Stability against breakup of charges (+2, +3, −2, −2) of masses (1.5, 1, 1, 1) in a plane

Four point charges move in a continuous plane, with H = Σ pᵢ²/2mᵢ + Σᵢ<ⱼ qᵢqⱼ/rᵢⱼ and ħ = 1. Particles 1 to 4 have charges +2, +3, −2, −2 and masses 1.5, 1, 1, 1. E is the bottom of the spectrum, at zero total momentum, with identical particles symmetric in space. Labels such as 13 name groups of particles. Is there a bound state, and by how much?

All bounds are rounded outwards (lower ones down, upper ones up), with T and the required −V rounded up. Percentages come from the printed numbers and, except the first trial function's, are rounded down.

By the HVZ theorem the continuum starts at the lowest breakup into two fragments. A trial energy proves binding only against lower bounds on those. A fragment with no attraction counts as 0, and a pair with attraction −g/r and ν = 1/mᵢ + 1/mⱼ has −2g²/ν. Triples are bounded below by a verified local energy (Barta) or by their pairs. Upper bounds come from Gaussians or from their own breakups. Rounded outwards:
13, 14: g = 4, ν = 5/3, energy −19.2
23, 24: g = 6, ν = 2, energy −36
123, 124: [−36.054, −36.000], not shown to be below its pair 23
134: [−21.616, −21.436], at least 11% below its pair 13
234: [−49.163, −48.904], at least 35% below its pair 23

The breakups, up to symmetry, are:
fragments | their charges | energy
13 + 24 | 0, +1 | −55.2
234 + 1 | −1, +2 | [−49.163, −48.904]
123 + 4 | +3, −2 | [−36.054, −36.000]
134 + 2 | −2, +3 | [−21.616, −21.436]
12 + 34 | +5, −4 | 0
The lowest is 13 + 24.

A first trial function is exp(−Σ aᵢⱼrᵢⱼ²), with a₁₃ = a₁₄ = 2.2, a₂₃ = a₂₄ = 7.7 and the rest zero. Its kinetic energy is Σaν ≈ (2 × 2.2 × 5/3 + 2 × 7.7 × 2) ≈ 38.1. Each ⟨1/r⟩ is √(2π/Ω), where Ω is the pair's resistance in a network of conductances aᵢⱼ: Ω₁₂ = 0.2922, Ω₁₃ = Ω₁₄ = 0.2778, Ω₂₃ = Ω₂₄ = 0.1154, Ω₃₄ = 0.2020. The potential energy is 6 × 4.637 − 8 × 4.756 − 12 × 7.379 + 4 × 5.577 ≈ −76.5. The total, about −38.4, is 30% short of −55.200.

Sums of such Gaussians, symmetrized and with every aᵢⱼ locally optimized as a random search adds terms, under a growing cap on their widths, give in ball arithmetic the upper bounds U. Margins are relative, and rounded down.
Gaussians | U | margin below −55.200 | seconds
1 | −45.2 | −18.2% | 0.08
3 | −55.3 | 0.181% | 0.1
8 | −59.9 | 8.51% | 0.3
20 | −61.170 | 10.8% | 0.9
60 | −61.442 | 11.3% | 2.4
200 | −61.463 | 11.3% | 12

U first passes −55.200 with three Gaussians. The system is bound, by at least 6.26. A separate splitting of H into triples gives E ≥ −70.66, so the binding energy is at most 15.5.

In the last trial state (⟨1/r⟩ is rounded so as to raise the energy, and ⟨r⟩ is uncertified):
pairs | qᵢqⱼ | ⟨1/r⟩ | ⟨r⟩ | ⟨r⟩ of the pair alone
12 | +6 | 4.2950 | 0.345 | –
13, 14 | −4 | 7.0722 | 0.283 | 0.208
23, 24 | −6 | 9.3828 | 0.230 | 0.167
34 | +4 | 5.1187 | 0.313 | –
Its potential energy is thus V ≤ −122.92, and its kinetic energy is found to be T ≤ 11.217/m₁ + 21.389/m₂ + 16.299/m₃ + 16.299/m₄. For other masses the same state, best dilated, gives E ≤ −V²/(4T). That proves binding if it's below each breakup whose fragments don't have opposite charges, since a 1/r tail binds any that do. For example:
change | T | E ≤ | those breakups ≥ | verdict
m₁ × 0.8 | 63.335 | −59.64 | −53.46 (13 + 24) | bound
m₁ × 1.25 | 59.970 | −62.98 | −56.87 (13 + 24) | bound
m₂ × 0.8 | 66.813 | −56.53 | −51.20 (13 + 24) | bound
m₂ × 1.25 | 57.188 | −66.05 | −59.20 (13 + 24) | bound
m₃ × 0.8 | 65.540 | −57.63 | −52.70 (13 + 24) | bound
m₃ × 1.25 | 58.206 | −64.89 | −59.20 (14 + 23) | bound
m₃ and m₄ × 0.8 | 69.615 | −54.26 | −48.70 (13 + 24) | bound
m₃ and m₄ × 1.25 | 54.946 | −68.74 | −61.82 (13 + 24) | bound
At the original masses it's enough that −V ≥ 116.50 > √(4 × 61.465 × 55.200). The repulsions add up to at most 46.25 and can only raise thresholds, so they could all be 13% stronger.